A sum of squares for two coupled anharmonic coordinates

(a) A particle in two dimensions has H = −∇² + V with V = x⁴/4 + 4y⁴ + 4xy (ħ²/2m = 1). E₀ is its lowest energy. Enclose E₀ between a sum of squares and a Gaussian.
(b) As in (a), with V = x⁴/2 + 4y⁴ + 4xy.
(c) As in (a), with V = 2x⁴ + 4y⁴ + 4xy.

Bounds are rounded outwards (lower ones down, upper ones up). Gaps and percentages come from the rounded numbers as printed.

(a) For any real vector field W, H = ΣAᵢ†Aᵢ + U with Aᵢ = ∂ᵢ + Wᵢ and U = V + div W − |W|². So E₀ ≥ min U.

W = (x/2, y/2) has div W = 1 and |W|² = x²/4 + y²/4, so
  U = x⁴/4 + 4y⁴ − x²/4 + 4xy − y²/4 + 1
    = (1/4)(x² − 2y² − 3/2)² + 3(y² − 5/8)² + (xy + 1)² + (1/2)(x + 2y)² − 111/64
and E₀ ≥ −111/64 > −1.74.

W = (x/2 + 3y/4, 3x/4 + 2y) has div W = 5/2 and |W|² = 13x²/16 + 15xy/4 + 73y²/16, so
  U = x⁴/4 + 4y⁴ − 13x²/16 + xy/4 − 73y²/16 + 5/2
    = (1/4)(x² − y²/2 − 13/8)² + (63/16)(y² − 53/84)² + (1/4)(xy + 1/2)² + 47/224
and E₀ ≥ 47/224 > 0.20.

Upper bound. Let ψ² be Gaussian with covariance C = [[α, κ], [κ, β]] and mean 0, so that its kinetic energy is tr C⁻¹/4. Here ⟨V⟩ = 3α²/4 + 12β² + 4κ. With α = 3/4, β = 1/4 and κ = −1/8, E₀ ≤ (4/11 + 12/11) + (27/64 + 3/4 − 1/2) = 1497/704 < 2.13.

So 0.20 ≤ E₀ ≤ 2.13, a gap of 49% of the zero-point energy (3.92). Numerically (uncertified) E₀ ≈ 1.922. On the same scale the lower bounds −1.74 and 0.20 miss it by 93% and 44%, and the upper by 5.3%.

(b) W = (x/2, y/2) has div W = 1 and |W|² = x²/4 + y²/4, so
  U = x⁴/2 + 4y⁴ − x²/4 + 4xy − y²/4 + 1
    = (1/2)(x² − 3y²/2 − 3/4)² + (23/8)(y² − 1/2)² + (3/2)(xy + 5/6)² + (1/2)(x + 3y/2)² + 3y²/8 − 25/24
and E₀ ≥ −25/24 > −1.05.

W = (3x/4 + 3y/4, 3x/4 + 7y/4) has div W = 5/2 and |W|² = 9x²/8 + 15xy/4 + 29y²/8, so
  U = x⁴/2 + 4y⁴ − 9x²/8 + xy/4 − 29y²/8 + 5/2
    = (1/2)(x² − y²/4 − 9/8)² + (127/32)(y² − 125/254)² + (1/4)(xy + 1/2)² + 857/1016
and E₀ ≥ 857/1016 > 0.84.

Upper bound. Here ⟨V⟩ = 3α²/2 + 12β² + 4κ. With α = 1/2, β = 1/4 and κ = −1/8, E₀ ≤ (4/7 + 8/7) + (3/8 + 3/4 − 1/2) = 131/56 < 2.34.

So 0.84 ≤ E₀ ≤ 2.34, a gap of 41% of the zero-point energy (3.65). Numerically (uncertified) E₀ ≈ 2.235. On the same scale the lower bounds −1.05 and 0.84 miss it by 90% and 38%, and the upper by 2.9%.

(c) W = (x, y) has div W = 2 and |W|² = x² + y², so
  U = 2x⁴ + 4y⁴ − x² + 4xy − y² + 2
    = 2(x² − y²/2 − 1/2)² + (7/2)(y² − 3/7)² + 2(xy + 1/2)² + (x + y)² + 5/14
and E₀ ≥ 5/14 > 0.35.

W = (4x/3 + 2y/3, 2x/3 + 5y/3) has div W = 3 and |W|² = 20x²/9 + 4xy + 29y²/9, so
  U = 2x⁴ + 4y⁴ − 20x²/9 − 29y²/9 + 3
    = 2(x² − 5/9)² + 4(y² − 29/72)² + 749/432
and E₀ ≥ 749/432 > 1.73.

Upper bound. Here ⟨V⟩ = 6α² + 12β² + 4κ. With α = 1/4, β = 1/4 and κ = −1/20, E₀ ≤ (25/24 + 25/24) + (3/8 + 3/4 − 1/5) = 361/120 < 3.01.

So 1.73 ≤ E₀ ≤ 3.01, a gap of 36% of the zero-point energy (3.59). Numerically (uncertified) E₀ ≈ 2.878. On the same scale the lower bounds 0.35 and 1.73 miss it by 70% and 32%, and the upper by 3.7%.